Bazley's matrices for the lowest S state of two particles of masses 4/3 and 1 around a charge 10

In the continuum, with a fixed nucleus, in units of 1/10 bohr and 100 hartree,
H = 3p₁²/8 + p₂²/2 − 1/r₁ − 1/r₂ + 1/(10r₁₂).
Bound E, the bottom of the spectrum with L = 0 and even parity.

Final and intermediate bounds are rounded outwards (lower ones down, upper ones up), with their coefficients rounded in the safe direction. Gaps come from the printed bounds.

1. No repulsion. The lowest S levels Eₖ are −7/6 (1s1s), −19/24 (1s2s), −13/18 (1s3s) and −67/96 (1s4s), with the continuum at −2/3, so E ≥ −1.16667. The radial functions, before normalizing, are
1s of particle 1: e^(−4r/3); 1s of particle 2: e^(−r); 2s of particle 2: (2 − r)e^(−r/2); 3s of particle 2: (27 − 18r + 2r²)e^(−r/3).

2. The matrix B of r₁₂. With x < y the two radii, r₁₂'s Legendre series contains (x²/(3y) + y)P₀. Call the radial integrals Dₖ. For example, particle 1's 1s cloud, spherically averaged, lies at a mean distance r + 9/(16r) − (9/(16r) + 3/8)e^(−8r/3) from a point at radius r.
B₁₁ = D₀ ≈ 1.92966
B₁₂ = D₀ ≈ −0.485058
B₂₂ = D₀ ≈ 6.12570
B₁₃ = D₀ ≈ −0.206483
B₂₃ = D₀ ≈ −1.81860
B₃₃ = D₀ ≈ 13.5582

3. Projecting the repulsion. On any span of these states, 1/(10r₁₂) ≥ B⁻¹/10 by Cauchy–Schwarz, while states outside it keep at least the next bare level. With 1s1s alone, B₁₁ ≤ 1.9297 gives E ≥ min(−7/6 + 1/(10·1.9297), −19/24) ≥ −1.11485.
For more states, let M = 10B + diag(1/(Eₖ − e)). By Sylvester's law of inertia, the projected operator has as many levels below e as there are Eₖ < e, less the number of M's negative pivots. Each M below comes from the rounded B, and its pivots have the same signs with the exact B.
With 1s2s added, at e = −1.11385, above one bare level, M ≈ [0.36318, −4.850580; −4.850580, 64.36082] has pivots 0.36, −0.42. So E ≥ −1.11385.
With 1s3s added, at e = −1.11360, above one bare level, M ≈ [0.45238, −4.850580, −2.064830; −4.850580, 64.36323, −18.18600; −2.064830, −18.18600, 138.1371] has pivots 0.45, 12.4, −2.92. So E ≥ −1.11360.
Likewise, at e = −0.77430, above two bare levels, M ≈ [16.74796, −4.850580, −2.064830; −4.850580, 3.67543, −18.18600; −2.064830, −18.18600, 154.7840] has pivots 16.7, 2.27, −0.87, so the second S level is at least −0.77430.

4. A trial state. Couple the orbitals e^(−4r) (s) and e^(−3r) (s), which have ⟨p²⟩ = 16 and 9, and ⟨1/r⟩ = 4 and 3.
The first has the potential 1/r − (1/r + 4)e^(−8r), which over the second's radial density 108r²e^(−6r) gives F⁰ ≈ 3 − 0.551020 − 0.314869 = 2.134111.
Multiplying the exponents by t gives ⟨H⟩ ≤ 10.5t² − 6.786588t, whose minimum at t ≈ 0.3232 proves E ≤ −1.09661.

Result: −1.1136 ≤ E ≤ −1.09661. Relative to the trial energy's rise above step 1, 0.07006, the gaps are 26.0% (one state), 24.6% (two states) and 24.3% (three states). A large basis gives −1.09739 (uncertified), 0.01621 above the lower bound and 0.00078 below the upper. Removing the outer particle within this sector takes between 42.9 and 44.7 hartrees.